Low levels of the Cornell potential for bottom–charm mesons, bounded by tangent power laws

In the continuum in three dimensions, H = −0.4∇² + V(r), in GeV and GeV⁻¹, for a reduced mass of 1.25, with V(r) = −0.4/r + 0.2r. A level (n,ℓ) has n radial nodes and angular momentum ℓ. Bound (0,0), (0,1), (1,0), (0,2), (1,1), (2,0), (0,4), (1,3) and (3,0), with errors relative to each level's kinetic energy.

Bounds are rounded outwards (lower ones down, upper ones up). Errors and gaps come from the printed numbers.

Here V′ = 0.4/r² + 0.2 is positive, and V″ = −0.8/r³. If V is a convex function of h(r), each tangent c + a h lies below V and bounds every level from below, by min–max. Concavity gives upper bounds. Any contact radius t is valid. The tables round the best t, and give the tangent's a and c, the level in the potential a h, and the bound that results. Errors are measured from the middle of the node count's intervals, in the last table.

For h = −1/r, rV″ + 2V′ = 0.4 is positive, so V is convex in h. Then a = 0.4 + 0.2t² and c = 0.4t. The Coulomb levels give E ≥ c − 0.625a²/N², with N = n + ℓ + 1. This is best where t³V′ = 0.4t + 0.2t³ equals 0.8N².
level | N | t | a | c | level of a h | lower | error
(0,0) | 1 | 1.18 | 0.6785 | 0.4720 | −0.2877 | 0.184 | 29%
(0,1) | 2 | 2.3 | 1.458 | 0.9200 | −0.3322 | 0.587 | 25%
(1,0) | 2 | 2.3 | 1.458 | 0.9200 | −0.3322 | 0.587 | 59%
(0,2) | 3 | 3.1 | 2.322 | 1.2400 | −0.3744 | 0.865 | 19%
(1,1) | 3 | 3.1 | 2.322 | 1.2400 | −0.3744 | 0.865 | 50%
(2,0) | 3 | 3.1 | 2.322 | 1.2400 | −0.3744 | 0.865 | 71%
(0,4) | 5 | 4.5 | 4.450 | 1.8000 | −0.4951 | 1.304 | 13%
(1,3) | 5 | 4.5 | 4.450 | 1.8000 | −0.4951 | 1.304 | 36%
(3,0) | 4 | 3.8 | 3.288 | 1.5200 | −0.4223 | 1.097 | 78%

For h = r², rV″ − V′ = −1.2/r² − 0.2 is negative, so V is concave in h. Then a = 0.2/t³ + 0.1/t and c = 0.1t − 0.6/t. The oscillator gives E ≤ c + M√(0.4a), with M = 4n + 2ℓ + 3. This is best where t³V′ = 0.4t + 0.2t³ equals 0.2M².
level | M | t | a | c | level of a h | upper | error
(0,0) | 3 | 1.76 | 0.09350 | −0.1649 | 0.5802 | 0.416 | 41%
(0,1) | 5 | 2.7 | 0.04720 | 0.0478 | 0.6870 | 0.735 | 17%
(1,0) | 7 | 3.5 | 0.033236 | 0.1786 | 0.8071 | 0.986 | 37%
(0,2) | 7 | 3.5 | 0.033236 | 0.1786 | 0.8071 | 0.986 | 11%
(1,1) | 9 | 4.2 | 0.02651 | 0.2771 | 0.9268 | 1.204 | 24%
(2,0) | 11 | 4.8 | 0.022642 | 0.3550 | 1.0468 | 1.402 | 32%
(0,4) | 11 | 4.8 | 0.022642 | 0.3550 | 1.0468 | 1.402 | 5.9%
(1,3) | 13 | 5.4 | 0.019789 | 0.4289 | 1.1566 | 1.586 | 14%
(3,0) | 15 | 6 | 0.017593 | 0.5000 | 1.2583 | 1.759 | 29%

For h = r, V″ = −0.8/r³ is negative, so V is concave in h. Then a = 0.4/t² + 0.2 and c = −0.8/t. By scaling, E ≤ c + 0.4ε(2.5a)^(2/3), where ε is a node-count bound for −∇² + r.
level | ε | t | a | c | level of a h | upper | error
(0,0) | 2.3382 | 1.63 | 0.35055 | −0.4908 | 0.8565 | 0.366 | 26%
(0,1) | 3.3613 | 2.6 | 0.25917 | −0.30769 | 1.00674 | 0.700 | 7.3%
(1,0) | 4.088 | 3.2 | 0.23906 | −0.2500 | 1.1602 | 0.911 | 19%
(0,2) | 4.2482 | 3.4 | 0.23460 | −0.2353 | 1.1906 | 0.956 | 3.1%
(1,1) | 4.8845 | 3.9 | 0.22630 | −0.2051 | 1.3365 | 1.132 | 7.9%
(2,0) | 5.5206 | 4.5 | 0.219753 | −0.1778 | 1.4813 | 1.304 | 13%
(0,4) | 5.7945 | 4.7 | 0.218108 | −0.17021 | 1.54698 | 1.3768 | 0.98%
(1,3) | 6.3322 | 5.2 | 0.214793 | −0.1538 | 1.6734 | 1.520 | 2.7%
(3,0) | 6.7868 | 5.6 | 0.212755 | −0.1429 | 1.7821 | 1.640 | 10%

A validated node count gives the true levels. They are shown with the gap between the best bounds above, the uncertified kinetic energy and mean radius, and the local power 1 + rV″/V′ there:
level | E between | envelope gap | ⟨T⟩ | ⟨r⟩ | power
(0,0) | 0.2806 and 0.2807 | 55% | 0.333 | 1.53 | 0.08
(0,1) | 0.6748 and 0.6749 | 33% | 0.346 | 2.55 | 0.53
(1,0) | 0.8330 and 0.8331 | 78% | 0.417 | 3.13 | 0.66
(0,2) | 0.9433 and 0.9434 | 23% | 0.402 | 3.36 | 0.70
(1,1) | 1.0956 and 1.0957 | 58% | 0.459 | 3.89 | 0.77
(2,0) | 1.2350 and 1.2351 | 85% | 0.519 | 4.39 | 0.81
(0,4) | 1.37172 and 1.37173 | 14% | 0.517 | 4.72 | 0.84
(1,3) | 1.5047 and 1.5048 | 38% | 0.563 | 5.17 | 0.86
(3,0) | 1.5771 and 1.5772 | 88% | 0.617 | 5.48 | 0.88

Of the eight steps between these levels in order of energy, the envelopes prove (0,0) < (0,1). Convexity in −1/r itself (Baumgartner–Grosse–Martin) puts (1,0) above (0,1), (1,1) above (0,2), (2,0) above (1,1) and (1,3) above (0,4), in fact by 0.16, 0.15, 0.14 and 0.13. Concavity in r² puts (1,0) below (0,2), in fact by 0.11.